Free energy of a sixteen-vertex model on the square lattice

Each edge of the infinite square lattice is empty (0) or carries a bond (1). A vertex has Boltzmann weight 2 with no bond or four bonds; 3 with one bond; 1 with two bonds in line or three bonds; and is otherwise forbidden. Bound κ = lim Z^(1/N), where Z sums these weights on a rectangle of N vertices, with the outgoing edges free. The free energy per vertex is −kT ln κ.

Bounds are rounded outwards (lower ones down, upper ones up). Gaps and percentages come from the printed numbers.

Let λₙ and μₙ be the growth factors of Z per row on an open strip and on a cylinder, with rows of n vertices. Building Z column by column instead uses a matrix S that is symmetric, because the weights are mirror symmetric. Rayleigh's principle for S, with half of a strip as trial vector, gives κ^(n−m) ≥ λₙ/λₘ for even m < n, and tr Sⁿ gives κⁿ ≤ μₙ for even n (Calkin–Wilf).

Each growth factor is the top eigenvalue of a transfer matrix T, in which a row stands for the n edges that lead to the next. Rows equivalent under spatial symmetry form one class. Entry (i, j) sums the weights of all rows of class j that can follow one of class i. Rows that are forbidden, or that nothing can follow, are left out.

With no vertices a row is one free edge, so λ₀ = 2.
Strip of 1, on 0, 1: T = [9 4; 4 5], so λ₁ = 7 + 2√5 ≈ 11.472.
Strip of 2, on 00, 01, 11: T = [41 38 10; 19 32 9; 10 18 13] has the characteristic factor x² − 74x + 389, so λ₂ = 37 + 14√5 ≈ 68.305.
Cylinder of 2, joined both ways round, on 00, 01, 11: T = [23 14 10; 7 20 5; 10 10 7] has the characteristic factor x³ − 50x² + 513x − 784, so μ₂ ≈ 36.552.
Strip of 3, on 000, 001, 010, 011, 101, 111: T = [186 170 91 98 37 28; 85 138 49 70 48 21; 91 98 97 80 28 17; 49 70 40 74 21 23; 37 96 28 42 53 21; 28 42 17 46 21 34] maps (21, 13, 13, 8, 8, 5) to (8519, 5265, 5395, 3334, 3254, 2061), so 5265/13 ≤ λ₃ ≤ 3334/8. Numerically, λ₃ ≈ 408.30.
Cylinder of 3, on 000, 001, 011, 111: T = [90 147 57 28; 49 89 68 11; 19 68 49 11; 28 33 33 18] maps (38, 24, 15, 12) to (8139, 5150, 3221, 2567), so 2567/12 ≤ μ₃ ≤ 3221/15. Numerically, μ₃ ≈ 214.44.
Strip of 4, on 0000, 0001, 0010, 0011, 0101, 0110, 0111, 1001, 1011, 1111: T = [845 776 812 434 350 241 278 181 182 82; 388 638 392 280 322 139 184 207 210 57; 406 392 686 322 350 187 174 91 168 41; 217 280 322 344 188 80 148 84 182 53; 175 322 350 188 316 94 134 126 154 39; 241 278 374 160 188 250 202 82 82 41; 139 184 174 148 134 101 190 57 92 60; 181 414 182 168 252 82 114 250 210 45; 91 210 168 182 154 41 92 105 182 54; 82 114 82 106 78 41 120 45 108 89] maps (13, 8, 8, 5, 5, 5, 3, 5, 3, 2) to (31263, 19320, 19760, 12213, 12213, 12683, 7837, 11943, 7547, 4846), so 11943/5 ≤ λ₄ ≤ 7837/3. Numerically, λ₄ ≈ 2441.8.
Cylinder of 4, on 0000, 0001, 0011, 0101, 0111, 1111: T = [431 784 508 182 220 82; 196 568 300 174 220 29; 127 300 288 100 164 23; 91 348 200 196 148 19; 55 220 164 74 136 28; 82 116 92 38 112 47] maps (42, 27, 17, 17, 11, 8) to (54076, 34278, 22018, 21730, 14016, 10394), so 34278/27 ≤ μ₄ ≤ 10394/8. Numerically, μ₄ ≈ 1279.8.

Each eigenvalue lies between a Rayleigh quotient and the largest ratio (Tv)ᵢ/vᵢ of a positive vector (Collatz–Wielandt), and what follows uses those enclosures unrounded, or the exact values. The table takes the best m, and gives the least gap so far in ln κ over the estimated entropy, Δ ≈ 0.942 per vertex.
n | m | κ ≥ | κ ≤ | gap/Δ | time
1 | 0 | 5.7360 | – | – | <0.01 s
2 | 0 | 5.8440 | 6.0459 | 3.6% | <0.01 s
3 | 2 | 5.9776 | – | 1.2% | <0.01 s
4 | 2 | 5.9789 | 5.9812 | 0.041% | <0.01 s
5 | 4 | 5.98065 | – | 0.0098% | <0.01 s
6 | 4 | 5.980673 | 5.980707 | 0.00060% | <0.01 s
7 | 6 | 5.9807010 | – | 0.00011% | <0.01 s
8 | 6 | 5.98070140 | 5.98070197 | 1.0×10⁻⁵% | <0.01 s
9 | 8 | 5.980701897 | – | 1.3×10⁻⁶% | <0.01 s
10 | 8 | 5.980701904 | 5.980701915 | 2.0×10⁻⁷% | <0.01 s

In ln κ, the row n = 4 lies 0.032% of Δ below the best lower bound and 0.0088% above the best upper one, whereas the naive λ₄^(1/4) = 7.030 lies 17% above the upper.

Altogether 1.7885379363 ≤ ln κ ≤ 1.7885379382. Averaging each vertex weight independently, like Pauling, gives κ ≈ 4 × 22/16 = 5.5000, whose logarithm lies 8.9% of Δ below the lower bound.